Combining N-representability conditions on a budget: 4 electrons in 5 orbitals of the molecule CH₅BO₂ (SMILES CBOO) with its B–O3 bond stretched to 2.40 Å

The molecule CH₅BO₂ (SMILES CBOO, with its heavy atoms numbered from the left), with its B–O3 bond stretched from 1.33 to 2.40 Å. Bond lengths in Å: C–B 1.58; B–H8 1.17. We keep 4 electrons in 5 localized RHF/6-31G orbitals, and freeze the other 28. Filled in the mean field: 1 = σ(C–B), 2 = σ(B–H8). Empty: 3 = p(B), 4 = σ*(C–B), 5 = σ*(B–H8).

H = Σ h_pq E_pq + ½ Σ (pq|rs)(E_pq E_rs − δ_qr E_ps), where E_pq = a_p†a_q + b_p†b_q, and a and b annihilate up and down electrons. Our bounds are for this finite model, defined by these rounded integrals, with h_pq = h_qp, (pq|rs) = (qp|rs) = (rs|pq) and all others zero. Repulsion integrals under 2 were replaced by their mean field. All energies are in millihartree.
h11 = −2047, h22 = −1974, h33 = −1516, h44 = −1162, h55 = −1149, h12 = −86, h14 = 91, h15 = −19, h24 = 28, h25 = −84, h45 = 60
(11|11) = 650, (11|22) = 333, (11|33) = 415, (11|44) = 578, (11|55) = 347, (22|22) = 639, (22|33) = 419, (22|44) = 340, (22|55) = 603, (33|33) = 478, (33|44) = 408, (33|55) = 414, (44|44) = 558, (44|55) = 351, (55|55) = 613
(12|12) = 7, (13|13) = 30, (14|14) = 132, (15|15) = 14, (23|23) = 42, (24|24) = 15, (25|25) = 146, (34|34) = 33, (35|35) = 31, (45|45) = 15
(11|14) = 33, (11|15) = −23, (11|24) = −28, (11|25) = 65, (11|45) = 2, (22|12) = 2, (22|14) = −65, (22|15) = 26, (22|24) = 19, (22|25) = −40, (22|45) = −5, (33|12) = 12, (33|14) = −74, (33|15) = 2, (33|24) = −6, (33|25) = 77, (33|45) = 6, (44|14) = 38, (44|15) = −20, (44|24) = −21, (44|25) = 65, (44|45) = 5, (55|14) = −68, (55|15) = 21, (55|24) = 18, (55|25) = −62, (55|45) = −2
(12|14) = −10, (12|15) = 6, (12|24) = −7, (12|25) = 11, (12|45) = −6, (13|23) = 21, (13|34) = −30, (13|35) = 17, (14|15) = −3, (14|24) = −9, (14|25) = −22, (14|45) = −13, (15|24) = −4, (15|25) = −11, (15|45) = −12, (23|34) = −20, (23|35) = 33, (24|25) = −6, (24|45) = 10, (25|45) = 14, (34|35) = −16

What is the best lower bound on the energy E of the lowest singlet that we can find, if the conditions that we add to P, Q and G may cost 500 in all? The variational 2-RDM (two-electron reduced density matrix) lower bound, or bootstrap, is a semidefinite program. Its unknowns are the one- and two-body moments (expectation values), and it minimizes ⟨H⟩ under conditions that the true state meets. The moments that it finds, the minimizer, need not be those of any state. They can be taken real, and averaged over spin rotations and the changes of orbitals' signs that leave H unchanged. We start with the sum rules ⟨N⟩ = 4, ⟨E_pq N⟩ = 4⟨E_pq⟩ and ⟨S²⟩ = 0, and with ⟨O†O⟩ ≥ 0 for every O that removes two electrons (the P condition), adds two (Q) or moves one (G).

For orbital 1, say, α1 = a1†a1, β1 = b1†b1, α1′ = 1 − α1, n1 = E11, m1 = 2 − n1, S1 is its spin, and z1, s1 and d1 project on zero, single and double occupation. A configuration lists the number of electrons in each orbital. The upper bound comes from a truncated configuration-interaction (CI) trial state, here CI in the configurations 22000, 20002, 02020, 20200, 11200, 02200, 11011, 11002, 11020, 20011, 00022 and 20020, at −5462.024. Its main configurations, with their weights rounded down, are 22000 98.3%, 20002 0.74%, 02020 0.59%, 20200 0.10%, 11200 0.08%, 02200 0.03%. We build several such states with the help of full CI, which is affordable here, and pick one with a small error. Full CI also guides the search, by showing how much is left to gain. Numbers are computed in floating point unless they are called proved. Proved bounds are rounded outwards. Unproved energies and gains can be off by 1 in their last digit, as we round them so that they add up. Working uses the printed numbers, an expectation value given without working uses the unrounded moments, and a 0 may be a small number rounded.

P, Q and G give −5463.343, which leaves a gap of 1.319. We show a few of the moments, rounded, in units of 10⁻⁴. We mostly pick ones that differ a lot from the trial state's, or that a test below depends on.
moment | meaning | trial state | minimizer
m1m2 | holes in σ(C–B) times holes in σ(B–H8) | 16 | 135
m2n3 | holes in σ(B–H8) times electrons in p(B) | 60 | 126
m2n4 | holes in σ(B–H8) times electrons in σ*(C–B) | 11 | 84
m2n5 | holes in σ(B–H8) times electrons in σ*(B–H8) | 308 | 323
E21² | a pair from σ(C–B) to σ(B–H8) | 23 | 65
E41² | a pair from σ(C–B) to σ*(C–B) | −1536 | −1571
E31E32 | electrons from σ(C–B) to p(B) and from σ(B–H8) to p(B) | −407 | −555
Against the trial state, the minimizer changes the terms of H that move no electrons by +2.05. Among the others, it saves most on moving two electrons from σ(C–B) and σ(B–H8) to p(B) (−0.62), then a pair from σ(C–B) to σ*(C–B) (−0.46), then a pair from σ(C–B) to σ*(B–H8) (−0.40).
With K = n3 + n4 + n5 electrons excited, ⟨K(K − 1)⟩/⟨K⟩ would be 1 for double excitations alone. It is 1.01 in the trial state and 1.63 in the minimizer, whose excitations come in larger bunches.

Erdahl's T1 condition is ⟨O†O + OO†⟩ ≥ 0 for any sum O of products of three annihilators. The three-body terms cancel. T2 is like T1, but for products of a creator followed by two annihilators. The negative eigenvalues of the whole T1 matrix, over spin orbitals, add up to −147 in those units, with most weight on products of the orbitals 223 (20%), 113 (19%), 114 (9%) and 145 (8%). Those of T2 add up to −1228, led by 2†14 (7%), 4†13 (7%), 5†23 (6%) and 1†25 (6%).

To find the numbered tests, we scan thousands of simple inequalities at the minimizer, and pick a few that it breaks, favouring short ones with a large estimated gain.

(1) An odd number of electrons in p(B) and σ*(B–H8) leaves a net spin. With Y = 2 m2 − n3 − n5 − 1 and T = S3 + S5, Y + 2Tz is odd, so its square is at least 1, and averaging over rotations gives 3Y² + 4T² ≥ 3.
⟨Y²⟩ = ⟨1 + 3 n3 + 3 n5 + 8 z2 + 2 d3 + 2 d5 − 4 m2n3 − 4 m2n5 + 2 n3n5⟩ = 10000 + 3(69) + 3(164) + 8(94) + 2(34) + 2(81) − 4(126) − 4(323) + 2(36) = 9957
⟨T²⟩ = ⟨¾ s3 + ¾ s5 + 2 S3·S5⟩ = ¾(0) + ¾(2) + 2(0) = 1.5
⟨3Y² + 4T² − 3⟩ = 3(9957) + 4(1.5) − 30000 = −123, which is impossible. The trial state gives 113.

(2) This tests the amplitude for moving a pair from σ(C–B) to σ(B–H8) with the T2 operators u = b2†a1a4, v = b2†a1a2 and w = b1†a2a4, writing (u,v) for ⟨u†v + vu†⟩.
(u,u) = ⟨α1β2′α4 + α1′β2α4′⟩ = ⟨½ m1 − ¼ m1m2 − ¼ m1n4 + ¼ m2n4 + ⅓ S1·S2 + ⅓ S1·S4 + ⅓ S2·S4⟩ = ½(157) − ¼(135) − ¼(264) + ¼(84) + ⅓(−13) + ⅓(0) + ⅓(0) ≈ −4.6, which is already impossible
(v,v) = ⟨α1α2β2′ + α1′α2′β2⟩ = ⟨½ m2 − z2 + ⅔ S1·S2⟩ = ½(210) − 94 + ⅔(−13) ≈ 2.3
(w,w) = ⟨β1′α2α4 + β1α2′α4′⟩ = ⟨½ m2 − ¼ m1m2 + ¼ m1n4 − ¼ m2n4 + ⅓ S1·S2 + ⅓ S1·S4 + ⅓ S2·S4⟩ = ½(210) − ¼(135) + ¼(264) − ¼(84) + ⅓(−13) + ⅓(0) + ⅓(0) ≈ 112
(u,v) = ⟨−a4†a2α1′ + a4†a2β2′⟩ = ⟨½ E42m2 − ⅙ E42m1 − ⅙ E41E12⟩ = ½(6) − ⅙(−10) − ⅙(0) ≈ 4.7
(u,w) = ⟨−a2†b2†b1a1⟩ = ⟨−½ E21²⟩ = −½(65) = −32.5
(v,w) = ⟨a4†b2†b1a1⟩ = ⟨½ E21E41⟩ = ½(−3) = −1.5
For O = 5u − 2v + w, (O,O) = 25(−4.6) + 4(2.3) + 112 − 20(4.7) + 10(−32.5) − 4(−1.5) ≈ −407, which is impossible. The trial state gives 153.

(3) This tests the amplitude for moving a pair from σ(C–B) to σ(B–H8) with the T2 operators u = b2†a1a4, v = b4†a1a4 and w = b1†a2a4.
(u,u) = ⟨α1β2′α4 + α1′β2α4′⟩ = ⟨½ m1 − ¼ m1m2 − ¼ m1n4 + ¼ m2n4 + ⅓ S1·S2 + ⅓ S1·S4 + ⅓ S2·S4⟩ = ½(157) − ¼(135) − ¼(264) + ¼(84) + ⅓(−13) + ⅓(0) + ⅓(0) ≈ −4.6, which is already impossible
(v,v) = ⟨α1α4β4′ + α1′α4′β4⟩ = ⟨½ n4 − d4 + ⅔ S1·S4⟩ = ½(134) − 66 + ⅔(0) = 1
(w,w) = ⟨β1′α2α4 + β1α2′α4′⟩ = ⟨½ m2 − ¼ m1m2 + ¼ m1n4 − ¼ m2n4 + ⅓ S1·S2 + ⅓ S1·S4 + ⅓ S2·S4⟩ = ½(210) − ¼(135) + ¼(264) − ¼(84) + ⅓(−13) + ⅓(0) + ⅓(0) ≈ 112
(u,v) = ⟨b4†b2α1′ − b4†b2α4⟩ = ⟨−½ E42n4 + ⅓ E42m1 − ⅙ E41E12⟩ = −½(1) + ⅓(−10) − ⅙(0) ≈ −3.8
(u,w) = ⟨−a2†b2†b1a1⟩ = ⟨−½ E21²⟩ = −½(65) = −32.5
(v,w) = ⟨−a2†b4†b1a1⟩ = ⟨−½ E21E41⟩ = −½(−3) = 1.5
For O = 5u + 2v + w, (O,O) = 25(−4.6) + 4(1) + 112 + 20(−3.8) + 10(−32.5) + 4(1.5) = −394, which is impossible. The trial state gives 150.

(4) This tests the amplitude for moving a pair from σ(B–H8) to σ*(B–H8) with the T1 operators u = a2b2a3, v = a1b1a3 and w = a3a5b5.
(u,u) = ⟨α2β2α3 + α2′β2′α3′⟩ = ⟨½ n3 + z2 − ½ m2n3⟩ = ½(69) + 94 − ½(126) = 65.5
(v,v) = ⟨α1β1α3 + α1′β1′α3′⟩ = ⟨½ n3 + z1 − ½ m1n3⟩ = ½(69) + 70 − ½(107) = 51
(w,w) = ⟨α3α5β5 + α3′α5′β5′⟩ = ⟨1 − ½ n3 − n5 + d5 + ½ n3n5⟩ = 10000 − ½(69) − 164 + 81 + ½(36) = 9900.5
(u,v) = ⟨a2†b2†b1a1⟩ = ⟨½ E21²⟩ = ½(65) = 32.5
(u,w) = ⟨a5†b5†b2a2⟩ = ⟨½ E52²⟩ = ½(−1742) = −871
(v,w) = ⟨a5†b5†b1a1⟩ = ⟨½ E51²⟩ = ½(−283) = −141.5
For O = 12u − 4v + w, (O,O) = 144(65.5) + 16(51) + 9900.5 − 96(32.5) + 24(−871) − 8(−141.5) = −2743.5, which is impossible. The trial state gives 787. Mixing in 2743.5/3530.5 ≈ 78% of the trial state would repair it, so alone it can close at most that much of the gap.

Braces limit O to some orbitals. Three sets in braces give the orbitals for each of O's three factors. Doublet or quartet limits O to that spin. We can ask that a few orbitals have a positive reduced density matrix, with only the electron numbers and spins that the other orbitals can complete. Its higher moments are new unknowns, shared with any other condition on those orbitals.
A condition's cost is its number of Lagrange multipliers: one for an equation or inequality, and r(r + 1)/2 for each spin block with r rows, which makes 1000 for P, Q and G. Its least eigenvalue is that of its matrix at the current minimizer, in the moments' units, with a row for each distinct product of operators. Its gain is the rise in the bound when we add it and solve again. A density matrix has a row for each allowed state. Higher moments are chosen to make the least eigenvalue as large as possible, even where kept conditions share them.
These are the candidates, each tried on its own. Some come from the tests. The others are of types drawn at random, with any orbitals picked from many choices for a large estimated gain, at this minimizer or at the one with another candidate added.
condition | cost | least eigenvalue | gain
(a) (4) alone | 1 | – | 0.151
(b) (2) with any coefficients | 6 | −14 | 0.246
(c) density matrix of {1,2,3} | 91 | −3.4 | 0.370
(d) T1 on {3}{1,2,4,5}{1,2,4,5} | 157 | −23 | 0.420
(e) quartet T2 on {1,2,4}†{1,4,5}{2,4,5} | 171 | −17 | 0.780
(f) T1 on {1,2,3,5} | 220 | −18 | 0.217
(g) quartet T2 on {1,2,4,5} | 300 | −17 | 0.982
(h) quartet T2 on {1,2,3,4} | 300 | −16 | 0.329

Do the gains add? We try some pairs.
conditions | cost | sum of their gains | gain together
(a) and (b) | 7 | 0.397 | 0.259
(a) and (c) | 92 | 0.521 | 0.370
(a) and (f) | 221 | 0.368 | 0.217
(b) and (d) | 163 | 0.666 | 0.468
(b) and (g) | 306 | 1.228 | 0.982
(c) and (d) | 248 | 0.790 | 0.451
(c) and (f) | 311 | 0.587 | 0.491
(c) and (g) | 391 | 1.352 | 0.984
(d) and (e) | 328 | 1.200 | 0.903
(d) and (f) | 377 | 0.637 | 0.435
(d) and (h) | 457 | 0.749 | 0.515
(e) and (f) | 391 | 0.997 | 0.818
Of these pairs, (c) and (g) overlap most, by 0.368. No pair gains much more than its parts.

These are all the combinations that fit the budget and leave no room for another candidate.
conditions | cost | sum of their gains | gain together
(a), (b), (c), (d) and (e) | 426 | 1.967 | 0.925
(a), (b), (c), (d) and (f) | 475 | 1.404 | 0.578
(a), (b), (c), (e) and (f) | 489 | 1.764 | 0.921
(a), (b), (c) and (g) | 398 | 1.749 | 0.984
(a), (b), (c) and (h) | 398 | 1.096 | 0.521
(a), (b), (d) and (g) | 464 | 1.799 | 0.997
(a), (b), (d) and (h) | 464 | 1.146 | 0.515
(a), (b), (e) and (g) | 478 | 2.159 | 0.982
(a), (b), (e) and (h) | 478 | 1.506 | 0.832
We keep (a), (b), (d) and (g). Adding up the separate gains would have chosen (a), (b), (e) and (g), and lost 0.015.

The gap is now 0.322. What is still wrong with the minimizer? The unit is now 10⁻⁵.
moment | meaning | trial state | minimizer
m1 | holes in σ(C–B) | 1414 | 1473
n3 | electrons in p(B) | 464 | 516
m1m2 | holes in σ(C–B) times holes in σ(B–H8) | 164 | 219
E41² | a pair from σ(C–B) to σ*(C–B) | −15358 | −15457
E51² | a pair from σ(C–B) to σ*(B–H8) | −9 | −1161
Against the trial state, the minimizer changes the terms of H that move no electrons by +0.74. Among the others, it saves most on moving a pair from σ(C–B) to σ*(B–H8) (−0.16), then a pair from σ(C–B) to σ*(C–B) (−0.13), then a pair from σ(B–H8) to p(B) (−0.12).

The negative eigenvalues of T1 add up to −14, led by 225 (72%), 114 (12%), 125 (8%) and 255 (3%). Those of T2 add up to −132, led by 3†25 (11%), 5†25 (7%), 4†14 (7%) and 4†44 (5%).

T2′ extends T2 by letting each of its two squares add its own single annihilators, on any of the same orbitals, to O.
Leaving out each addition in turn would lose 0.000, 0.000, 0.015 and 0.529. So (2) with any coefficients, for one, could now be dropped. For comparison, P, Q and G would leave 0.399 with all of T1 at a cost of 875, or 0.269 with all of T2′ at a cost of 10455.

For the conditions that we kept, the Lagrange multipliers write H as a constant plus terms with nonnegative expectation values (a sum-of-squares certificate, too long to print). Rounding them and the trial state, checking in exact arithmetic and rounding the result outwards proves −5462.346 ≤ E ≤ −5462.023.
Evaluating the certificate in the trial state shows where the remaining gap is, rounded so as to add up: 0.099 in P, 0.037 in Q, 0.040 in G, 0.025 in T1 on {3}{1,2,4,5}{1,2,4,5} and 0.121 in quartet T2 on {1,2,4,5}. The other conditions have under 0.001 each. Full CI gives −5462.292, so 0.268 of the gap is the trial state's own error.